Ground-state bootstrap of two coupled Kerr oscillators and one linear mode with two-photon driving

Bosonic modes a, b and c have, with no cut-off on the number of quanta,
  H = a†²a² − a†a + (a†² + a²) + b†²b² − b†b + (b†² + b²) + c†c + 0.5(a†b + b†a) + 0.5(b†c + c†b) + 0.5(a†c + c†a).
Bound its lowest eigenvalue E₀ on both sides.

Bounds, including derived ones, are rounded outwards (lower ones down, upper ones up). Widths and growth factors come from the printed numbers.

Means are taken in a ground state, averaged over (a, b, c) → (−a, −b, −c), (a, b) → (b, a) and complex conjugation, so they are real. The equations of motion are
  [a, H] = 2a†a² + 2a† − a + 0.5b + 0.5c
  [b, H] = 2b†b² + 0.5a + 2b† − b + 0.5c
  [c, H] = 0.5a + 0.5b + c
Stationarity, ⟨[O, H]⟩ = 0, gives
  O = a²: 4⟨a†a³⟩ + 4⟨a†a⟩ + ⟨ab⟩ + ⟨ac⟩ + 2 = 0
  O = ab: 2⟨a†a²b⟩ + 2⟨b†ab²⟩ + 0.5⟨a²⟩ − 2⟨ab⟩ + 4⟨b†a⟩ + 0.5⟨ac⟩ + 0.5⟨b²⟩ + 0.5⟨bc⟩ = 0
  O = c²: ⟨ac⟩ + ⟨bc⟩ + 2⟨c²⟩ = 0
  O = b²: 4⟨b†b³⟩ + ⟨ab⟩ + 4⟨b†b⟩ + ⟨bc⟩ + 2 = 0
  O = c†b: 2⟨b†c†b²⟩ − 0.5⟨b†a⟩ + 0.5⟨c†a⟩ − 0.5⟨b†b⟩ + 2⟨bc⟩ − 2⟨c†b⟩ + 0.5⟨c†c⟩ = 0
No operator lowers the ground energy, so ⟨O†[H, O]⟩ ≥ 0:
  O = a: −2⟨a†²a²⟩ − 2⟨a²⟩ + ⟨a†a⟩ − 0.5⟨b†a⟩ − 0.5⟨c†a⟩ ≥ 0
  O = a†: 2⟨a†²a²⟩ + 2⟨a²⟩ + 3⟨a†a⟩ + 0.5⟨b†a⟩ + 0.5⟨c†a⟩ − 1 ≥ 0
  O = c: −0.5⟨c†a⟩ − 0.5⟨c†b⟩ − ⟨c†c⟩ ≥ 0
  O = c†: 0.5⟨c†a⟩ + 0.5⟨c†b⟩ + ⟨c†c⟩ + 1 ≥ 0
  O = a†a: −4⟨a²⟩ − 0.5⟨b†a⟩ − 0.5⟨c†a⟩ ≥ 0
  O = a†b: 2⟨a†²b†a²b⟩ − 2⟨a†b†²ab²⟩ − 0.5⟨a†b†a²⟩ + 2⟨b†a²b⟩ − 2⟨a†ab²⟩ + 4⟨a†b†ab⟩ − 0.5⟨a†c†ab⟩ + 0.5⟨b†²ab⟩ + 0.5⟨b†c†ab⟩ − 2⟨b†²b²⟩ − 0.5⟨b†a⟩ − 2⟨b²⟩ − 0.5⟨c†b⟩ ≥ 0

For a short certificate, H equals −6.95 + Σ v†Gv, where the positive pivots of G's Gaussian elimination show that it is a sum of squares:
  v = (b², a², b†b, b†a, a†b, a†a, b†², 1), G = [0.35564, 0.0607, −0.1311, 0.0004, 0, −0.0397, 0, 1.015; 0.0607, 0.5247, 0, 0, 0, 0, 0, 1; −0.1311, 0, 0.6056, 0.08179, −0.08179, −0.061885, 0.1311, −1.038705; 0.0004, 0, 0.08179, 0.0621, −0.0607, −0.1606, 0, 0.1879; 0, 0, −0.08179, −0.0607, 0.06167, 0.1606, −0.0004, −0.18409; −0.0397, 0, −0.061885, −0.1606, 0.1606, 0.4753, 0.0397, −0.896; 0, 0, 0.1311, 0, −0.0004, 0.0397, 0.03876, −0.2772; 1.015, 1, −1.038705, 0.1879, −0.18409, −0.896, −0.2772, 6.87248], pivots ≈ 0.36, 0.51, 0.56, 0.050, 0.0023, 0.0075, 4.1×10⁻⁴, 0.038
    v†Gv = a†²a² + b†²b² + (a†² + a²) − 1.2546a†a + 0.2462(a†b + b†a) + (b†² + b²) − 1.2551b†b + 6.95
  v = (c, b, a), G = [1, 0.5, 0.5; 0.5, 0.2551, 0.2538; 0.5, 0.2538, 0.2546], pivots ≈ 1.0, 0.0051, 0.0018
    v†Gv = 0.2546a†a + 0.2538(a†b + b†a) + 0.5(a†c + c†a) + 0.2551b†b + 0.5(b†c + c†b) + c†c
So E₀ ≥ −6.95.

By themselves, squares O†O with O above weight 2 add nothing, since their leading terms can't cancel. They count in the rows that impose both ⟨O†O⟩ ≥ 0 and ⟨O†[H, O]⟩ ≥ 0. The weights are 1 for a and b and 2 for c. The table has the least and greatest ⟨H⟩ that the constraints allow, for all O up to a weight, from exactly checked semidefinite duals. The width between them is relative to 0.270, the best upper bound's gain over the best coherent state, whose energy is about −6.125.

constraints | free moments | lower | upper | width | seconds
squares only | 19 | −6.585 | none | — | 0.05
both, weight 2 | 28 | −6.585 | −2.150 | 16 | 0.1
both, weight 3 | 84 | −6.458 | −4.604 | 6.9 | 3
both, weight 4 | 201 | −6.394864 | −6.250 | 0.54 | 11

A trial state with 18 oscillator states a mode gives E₀ ≤ −6.394816. With constraints left out at weight 3, each bound's distance from the opposite end of the best interval, [−6.394864, −6.394816], grows by the factor in brackets:

restriction | lower | upper
O above weight 2 only annihilates | −6.557 (×2.6) | −4.060 (×1.3)
O above weight 2 has at most one creation operator | −6.507 (×1.8) | −4.480 (×1.1)
no O above weight 2 mixes modes | −6.534 (×2.2) | −4.477 (×1.1)
⟨O†[H, O]⟩ ≥ 0 only to weight 2, stationarity kept | −6.458 (×1.0) | −4.571 (×1.0)
⟨O†O⟩ only to weight 2 | −6.582 (×3.0) | −3.469 (×1.6)

With ⟨H⟩ at most the trial state's energy, the constraints bound other means, beside uncertified values.

mean of | certified at weight 3 | an optimum with squares only
a†a | [1.81, 1.94] | 1.94
c†c | [0.0006, 0.12] | 0.11
a†²a² | [2.66, 3.04] | 2.88
a†² + a² | [−3.40, −3.19] | −3.32
a†b + b†a | [−3.75, −3.07] | −3.44
a†b† + ab | [3.01, 3.69] | 3.37
a†b†ab | [3.20, 3.67] | 3.69

The best coherent state, rounded to a = −1.3i, b = 1.3i and c = 0, gives E₀ ≤ −6.117. The ratio ⟨a†²a²⟩/⟨a†a⟩² is in [0.70, 0.93], so the number distribution is narrower than Poisson's.